Weighted clusters for the spin-1/2 Heisenberg model on a planar tiling (4³; 4¹²), J = (0.8, 1)

Spins 1/2 sit on an infinite planar tiling with the polygons (4³; 4¹²) around its vertices. Its 2D cell has nine sites (A, B1 to B6, C1, C2), and B1(1,0) is B1 shifted by (1,0) cells. Each cell's 18 bonds form two symmetry classes:
class 1, J₁ = 0.8: A–B1, A–B1(1,0), A–B2, A–B2(−1,0), A–B3, A–B3(0,1), A–B4, A–B4(−1,1), A–B5, A–B5(1,−1), A–B6, A–B6(0,1) (making a connected net)
class 2, J₂ = 1: B1–C1, B2–C2(0,1), B3–C2, B4–C2, B5–C1(0,1), B6–C1 (making three-arm stars)
H = Σ J Sᵢ·Sⱼ counts each bond once, with ħ = 1. Bound the ground-state energy per site, e.

Bounds are rounded outwards (lower ones down, upper ones up). Unless stated otherwise, gaps and percentages come from the printed numbers.

Let c₁, c₂ be the means of ⟨S·S⟩ over each class. Then e = (16/15)c₁ + (2/3)c₂. Adding angular momenta shows 3c₂ ≥ −5/4 on a three-arm star (C1, B1, B6, B5(0,−1)) and 12c₁ ≥ −7/2 on a twelve-arm star. Multiplying by 2/9 and 4/45 and summing gives e ≥ −0.5889.

Any state bounds e from above. These repeat a unit along the given cell vectors, perhaps with commuting or disjoint gates on top, so that interval arithmetic can evaluate them on the infinite lattice.
optimized unit | repeated by | e ≤
nine unentangled spins | (1,0) (0,1) | −0.4333
nine spins with 18 commuting gates exp(−iθSᶻSᶻ), one a bond, in local axes | (1,0) (0,1) | −0.5430
one 14-site and one 13-site cluster | (1,1) (1,−2) | −0.5308
one 14-site and one 13-site cluster joined by three 4-site gates | (1,1) (1,−2) | −0.5414

For Anderson's cluster bound, spread one cell's total couplings, 9.6 for c₁ and 6 for c₂, over the matching terms in a cluster, to make an operator W. Averaged over its symmetry copies, ⟨W⟩ = 9e in the ground state, so e ≥ λ/9 for its lowest eigenvalue λ. The weights can be tuned, and other terms added with weights that cancel over equivalent places, since neither changes that average. These are six of 47 clusters tried with tuned weights, each the best trade-off of bound and simplicity in its size range, except V, picked as a weaker contrast:
I, B1 with its three neighbours: B1, C1, A, A(−1,0)
II, B1 with its three neighbours and four further sites: B1, C1, A, A(−1,0), B6, B5(0,−1), B3, B4(−1,0)
III, C1 with its three neighbours and seven further sites: C1, B1, B6, B5(0,−1), A(0,−1), A, A(−1,0), B3, B4(−1,0), B2(0,−1), B2(−1,−1)
IV, a square with nine of its 13 neighbours: A, B1, C1, B6, B5(0,−1), A(−1,0), A(0,−1), B3, B2(−1,0), B5, B5(1,−1), B2, B3(0,1)
V, C1 with its three neighbours and nine further sites: C1, B1, B6, B5(0,−1), A, A(−1,0), A(0,−1), B3, B2(−1,0), B4(−1,0), C2, C2(−1,0), C2(−1,1)
VI, a class-1 square with ten of its 22 neighbours and two further sites: A, B3, A(0,−1), B6, C1, C2, B1, B4, B2(0,−1), B5(0,−1), A(−1,0), A(1,−1), B2(−1,0), B4(−1,0), B1(1,−1), B5(1,−1)

The table has certified lower bounds on e, with the number of free weights in brackets. The gap is from a row's best bound to the best trial state's energy, relative to that energy's magnitude, 0.5430.
cluster | sites | bonds by class | equal weights | tuned weights | added pair terms | added four-site terms | gap | seconds
I | 4 | 2+1 | −0.7269 | none free | none free | none free | 34% | <0.1
II | 8 | 6+3 | −0.6959 | −0.6860 (3) | −0.6839 (5) | −0.6816 (23) | 26% | 0.3
III | 11 | 12+3 | −0.6471 | −0.6209 (6) | −0.6167 (14) | −0.6155 (122) | 13% | 41
IV | 13 | 14+3 | −0.6298 | −0.6008 (7) | −0.5884 (21) | not run | 8.4% | 3
V | 13 | 12+6 | −0.6754 | −0.6477 (2) | −0.6440 (4) | −0.6436 (14) | 19% | 3
VI | 16 | 20+6 | −0.6226 | −0.6087 (5) | −0.6018 (15) | not run | 11% | 27
On IV, tuned weights close 33% of the gap from −0.6298 and added pair terms 14%. The 11 sites of III beat the 13 of V by 0.0281.

Number the sites of IV from 1 to 13. Each row's terms share its weight evenly.
for | terms | equal weight | mean in a ground state of that W | tuned weight
c₁ | 1–2, 1–4 | 48/35 | −0.257 | 2.8
c₁ | 1–8, 1–9 | 48/35 | −0.290 | 2
c₁ | 1–10, 1–11 | 48/35 | −0.314 | 2.2
c₁ | 1–12, 1–13 | 48/35 | −0.314 | 2.2
c₁ | 2–6, 4–7 | 48/35 | −0.374 | 0.3
c₁ | 5–6, 5–7 | 48/35 | −0.344 | 0.1
c₁ | 6–9, 7–8 | 48/35 | −0.448 | 0
c₂ | 2–3, 3–4 | 4 | −0.408 | 4.2
c₂ | 3–5 | 2 | −0.412 | 1.8
Equal weights let c₁ be −0.448 on 6–9 but −0.257 on the equivalent 1–2. Tuning gives these two terms the weights 0 and 1.4, and both means become −0.305 in a mixture of the tuned W's lowest states. For total Sᶻ = 1/2, 3/2, 5/2, 7/2, 9/2, W's lowest levels are −5.4082, −5.4082, −5.4082, −5.3273, −5.2124, and no other sector goes below the least of them. With these rounded weights, interval Cholesky factorization proves W ≥ −5.4083, so e ≥ −0.6010. The table's −0.6008 comes from a separate certificate, with the weights tuned to seven decimals.

That optimum still tells apart operators that the lattice makes equivalent. Added terms equalize the sets (a), (b) and (c) in turn, each the best of up to four tried, using five of the 14 further free weights.
set | added terms | mean just before its turn | weight
(a) | S·S on 2–8, 4–9 | 0.214 | −1.77
(a) | S·S on 5–8, 5–9 | 0.212 | −0.18
(a) | S·S on 8–11, 9–10 | 0.250 | 1.21
(a) | S·S on 10–13, 11–12 | 0.250 | 0.74
(b) | S·S on 2–11, 4–10 | 0.204 | −0.87
(b) | S·S on 8–12, 9–13 | 0.250 | 0.87
(c) | S·S on 1–5 | −0.203 | 0.32
(c) | S·S on 2–7, 4–6 | −0.270 | −0.32
The nine earlier weights are now 2.57, 2.18, 2.18, 2.31, 0.2, 0.15, 0.01, 4.21, 1.79. With this rounding, W ≥ −5.3186, so e ≥ −0.5910, a gain of 0.01. With unrounded weights, the three steps bring 53.5%, 34.9% and 11.6% of the gain. The table's −0.5884 comes from a separate certificate, with all 21 free weights tuned to seven decimals.

The best lower bound is the table's entry for IV with added pair terms, whose certificate isn't printed. So −0.5884 ≤ e ≤ −0.5430, which is 0.1097 to 0.1551 below the unentangled state's −0.4333. Quantum Monte Carlo on 900 sites at temperature 1/40 gives an uncertified −0.5556 ± 0.0001, 72% of the way from the lower bound to the upper.
uncertified mean | optimum of cluster IV | best trial state | difference × coefficient in e
c₁ | −0.2972 | −0.2666 | 0.0326
c₂ | −0.4070 | −0.3880 | 0.0127
The last column adds up to 0.0453, which differs from cluster IV's gap of 0.0454 owing to rounding.

Retuning cluster IV, without added terms, at other values of J₁ gives these bounds, beside its uncertified means:
J₁ | e ≥ | c₁ | c₂
0.2 | −0.3577 | −0.30 | −0.42
0.4 | −0.4385 | −0.30 | −0.41
0.6 | −0.5195 | −0.30 | −0.41
1 | −0.6822 | −0.31 | −0.41
1.2 | −0.7638 | −0.31 | −0.41
1.6 | −0.9272 | −0.31 | −0.41
Used as a trial state at another J₁, the original ground state has energy e + ((4/3)c₁)(J₁ − 0.8), which can't be below that row's bound. Since e ≤ −0.5430, J₁ = 1.6 gives c₁ ≥ (−0.9272 + 0.5430)/(16/15) ≥ −0.361 and J₁ = 0.2 gives c₁ ≤ (−0.3577 + 0.5430)/(−0.8) ≤ −0.231.